Is there a complete gap above band 1 of a rectangular lattice with plane group pm?

An atom in the infinite continuum has H = −∇² + V with

V = 2 cos y + 2 sin y − 2 cos x cos y.

The coordinates are the phases bᵢ·r of the cell's reciprocal basis, so ∇² = ∂x² + 1.5∂y², with energies in units of ħ²b₁²/2m. Reciprocal vectors G = (h, j) have integer entries, and |G|² = h² + 1.5j². Bound Δ = min E₂(k) − max E₁(k), over the whole Brillouin zone of the primitive cell.

Bounds are rounded outwards (lower ones down, upper ones up), and squared distances are rounded up. Percentages and bounds on Δ come from the printed numbers, unless marked “before rounding” or “by slope”.

Term by term V ≥ −(2×1 + 2×1 + 2×1) = −6, and subdividing the cell proves V ≥ v = −4.48.

Symmetry and time reversal leave 1/4 of the zone, a quadrilateral with corners Γ = (0, 0), X = (1/2, 0), Y = (0, 1/2) and S = (1/2, 1/2), where |k|² ≤ 5/8. Plane waves up to a cutoff give upper bounds. On the rest H(k) ≥ d(G) = (|G| − |k|max)² − 4.48. If every d exceeds −0.5, subtracting Σ V|G⟩⟨G|V/(d + 0.5) over them (Schur) gives a lower matrix, whose levels below −0.5 are lower bounds at every k. Where a coarse search puts the edges, the two matrices give:

G² up to | waves | least d | E₁ at S | E₂ at X
4 | 11 | (√5.5 − 0.791)² − 4.48 ≈ −2.1 | ≤ −1.60, no lower bound | ≤ −0.82, no lower bound
9 | 23 | (√10 − 0.791)² − 4.48 ≈ 1.1 | [−2.12, −1.94] | [−1.09, −0.94]
17.5 | 51 | (√22 − 0.791)² − 4.48 ≈ 10.7 | [−1.97945, −1.97879] | [−0.96980, −0.96967]
38.5 | 103 | (√40 − 0.791)² − 4.48 ≈ 26.1 | [−1.97922, −1.97921] | [−0.96975, −0.96974]

With 103 waves, the symmetry points and corners show that Δ ≤ −0.96 + 1.98 = 1.02:

k | levels for V = 0 | E₁ | E₂
Γ | 0, 1 (×2) | [−2.01, −2.00] | [−0.61, −0.60]
X | 1/4 (×2) | [−1.99, −1.98] | [−0.97, −0.96]
Y | 3/8 (×2) | [−2.01, −2.00] | [−0.60, −0.59]
S | 5/8 (×4) | [−1.98, −1.97] | [−0.96, −0.95]

In between, use that H(k) − |k|² is affine in k. Cut the domain into six cells and freeze the lowest state of each centre. Its energy is at least E₁ and convex in k, so the corners prove E₁ ≤ −1.90:

corners | top Ritz value there
Γ, Y, (1/4, 1/4) | −1.90, −1.90, −1.97
Γ, X, (1/4, 1/4) | −1.94, −1.90, −1.95
(1/4, 1/4), Y, (1/4, 1/2) | −1.94, −1.97, −1.97
(1/4, 1/4), (1/4, 1/2), S | −1.94, −1.97, −1.93
(1/4, 1/4), X, (1/2, 1/4) | −1.95, −1.93, −1.96
(1/4, 1/4), (1/2, 1/4), S | −1.95, −1.96, −1.92

For E₂, cut the domain afresh, and in each cell add to the lower matrix a large multiple of the projector on the centre's lowest state. That has rank one, so the least eigenvalue μ is still at most E₂. For any point c, μ − |k − c|² is concave in k, so its least value at the corners bounds the whole cell. With rounded entries this gives E₂ ≥ −1.02:

corners | μ there | c | squared distance to c | least difference
Γ, Y, (1/4, 1/4) | −0.62, −0.61, −0.87 | (1/4, 1/4) | 0.16, 0.16, 0 | −0.87
Γ, (1/4, 0), (1/4, 1/4) | −0.63, −0.86, −0.86 | (0.25, 0.12) | 0.09, 0.03, 0.03 | −0.89
(1/4, 0), X, (1/4, 1/4) | −0.86, −1.00, −0.86 | (0.49, 0.01) | 0.06, 0.01, 0.15 | −1.01
(1/4, 1/4), Y, S | −0.85, −0.65, −1.02 | S | 0.16, 0.25, 0 | −1.02
(1/4, 1/4), X, (1/2, 1/4) | −0.88, −0.98, −0.97 | (0.5, 0.11) | 0.10, 0.02, 0.03 | −1.00
(1/4, 1/4), (1/2, 1/4), S | −0.88, −0.97, −0.97 | (0.5, 0.38) | 0.09, 0.03, 0.03 | −1.00

Conversely, E₁ ≥ −1.97921337 at S and E₂ ≤ −0.96974310 at X, so Δ ≤ 1.00947027. The slack is the distance to that, as a share of its size. Now bisect the worst cell repeatedly, each half keeping its parent's bound if that is better. Here the corner values and distances aren't rounded. For comparison, the last column uses only that √(E + 4.48) has slope at most 1 in k, with at least as many cells.

cells | max E₁ ≤ | min E₂ ≥ | Δ ≥ | slack | time | Δ ≥, by slope
2 + 2 | −1.77 | −1.09 | 0.68 | 33% | 24 ms | −1.99
6 + 6 | −1.90 | −1.02 | 0.88 | 13% | 94 ms | −0.74
24 + 24 | −1.966 | −0.972 | 0.994 | 1.5% | 0.5 s | 0.14
100 + 100 | −1.97863 | −0.96975 | 1.00888 | 0.058% | 2.3 s | 0.61
400 + 100 | −1.97921286 | −0.96974318 | 1.00946968 | 5.8×10⁻⁵% | 4.1 s | 0.83

So 1.00946968 ≤ Δ ≤ 1.00947027, and the gap is complete. Before rounding, the cutoff's uncertainty in the two levels behind the upper bound makes up nearly all of this interval. Discarding the cells whose bounds rule them out puts the maximum within 0.0085 of S and the minimum within 0.0026 of X, up to symmetry, so the gap is indirect.

The same proof at other depths gives:

V scaled by | max E₁ | min E₂ | Δ
0.25 | [0.10, 0.11] | [0.14, 0.15] | [0.03, 0.05]
0.5 | [−0.53, −0.52] | [−0.14, −0.13] | [0.38, 0.40]
0.75 | [−1.23, −1.22] | [−0.52, −0.51] | [0.70, 0.72]
1 | [−1.97921337, −1.97921286] | [−0.96974318, −0.96974310] | [1.00946968, 1.00947027]